Casimir inequalities for a spin-1 Heisenberg strip with five sites and one triangle per cell

Each cell n ∈ ℤ has spins aₙ, bₙ, cₙ, dₙ and fₙ of length 1 (ħ = 1), and

H = Σₙ [aₙ·bₙ + bₙ·cₙ + aₙ·cₙ + bₙ·dₙ + fₙ·bₙ₊₁ + 2 dₙ·fₙ].

Bound the ground-state energy per cell, e, in exact rationals by adding angular momenta.

Bounds and percentage ranges are rounded outwards (lower ends down, upper ends up). The gap and percentages come from the printed bounds.

Averaged over n, let x = ⟨aₙ·bₙ + bₙ·cₙ⟩/2, y = ⟨aₙ·cₙ⟩, z = ⟨bₙ·dₙ + fₙ·bₙ₊₁⟩/2 and u = ⟨dₙ·fₙ⟩, so that e = 2x + y + 2z + 2u. A block here is two groups of spins, with one coupling inside each and one between them. The pairs in a group of total length A add up to [A(A + 1) − Σs(s + 1)]/2, and groups of lengths A ≥ B have a scalar product in [−B(A + 1), AB]. A block's lowest level, averaged over its images under the lattice's symmetries, is a linear inequality on the means, and a linear program combines these.

Single bonds give x ≥ −2, y ≥ −2, z ≥ −2 and u ≥ −2, so e ≥ −4 − 2 − 4 − 4 = −14.

Blocks of three spins:
- (a₁ + b₁ + c₁)² ≥ 0 puts its three pairs' sum at or above (0 − 3×2)/2, so 2x + y ≥ −3 (the last optimum had −6).
- d₁·(b₁ + f₁) ≥ −1×(2 + 1), so z + u ≥ −3 (was −4).
Then e = (2x + y) + 2(z + u) ≥ −3 − 6 = −9. An optimal point is x = −1, y = −1, z = −3/2, u = −3/2. Such blocks of four, five or six gain nothing in x, y, z and u alone.

All two-group blocks of up to six among seven consecutive spins (ordered a₁, b₁, c₁, d₁, f₁, a₂, …), with 15 unknowns, stay at −9.

From above, take products of blocks in which two groups at full length are coupled to their least total spin. The projection theorem gives the moments, and a bond between blocks has their product. Periods of 1 and 2 cells were searched.
- Single spins, repeated every two cells: point a₁, c₁, d₁, b₂, c₂, f₂ up and b₁, f₁, a₂, d₂ down. Then x = (−3×1 + 1)/4 = −1/2, y = (1 − 1)/2 = 0, z = −1 and u = −1, so e ≤ −5.
- Pairs, repeated every cell: couple b₁ with c₁ to a singlet, so that ⟨b₁·c₁⟩ = −2; likewise d₁ with f₁; point a₁ up. Then x = (0 − 2)/2 = −1, y = 0, z = 0 and u = −2, so e ≤ −6.
- Up to five spins, repeated every two cells: couple a₁ with c₁ to a singlet, so that ⟨a₁·c₁⟩ = −2; likewise a₂ with c₂; couple b₁ + f₁ (spin 2) with d₁ to total spin 1, pointing up, so that, for example, ⟨b₁·d₁⟩ = −3/2, ⟨bᶻ₁⟩ = 3/4 and ⟨dᶻ₁⟩ = −1/2; likewise b₂ + f₂ with d₂, pointing down. Then x = 0, y = −2, z = (−2×3/2 − 2×9/16)/4 = −33/32 and u = −3/2, so e ≤ −113/16 = −7.0625.

Numerically, weighted clusters of 8 spins certify e ≥ −8.111 (0.2 s for the best cluster tried), and a matrix-product state of bond dimension 32 certifies e ≤ −7.971 (1 s). The gap between the rational bounds −9 and −113/16 is 1.94, about 24% of |e| ≈ 7.971. By the numerical bounds, the rational lower bound's own error is 45 to 54% of that gap.

The matrix-product state has x = −0.8206, y = −1.0000, z = −0.9417 and u = −1.7236 (uncertified). Its excess over −9 is the sum of each inequality's slack times its multiplier:

inequality | slack | multiplier | product
2x + y ≥ −3 | 0.3588 | 1 | 0.3588
z + u ≥ −3 | 0.3347 | 2 | 0.6694

These products, from the rounded means, add up to 1.0282.

With coupling J on the u bonds, e = 2x + y + 2z + Ju. Other blocks then matter too:
- b₂·(f₁ + d₂) ≥ −1×(2 + 1), so z ≥ −3/2.

J | optimal x, y, z, u | e ≥
0 to 2 | −1, −1, −3/2, −3/2 | −6 − (3/2)J
2 to 4 | −1, −1, −1, −2 | −5 − 2J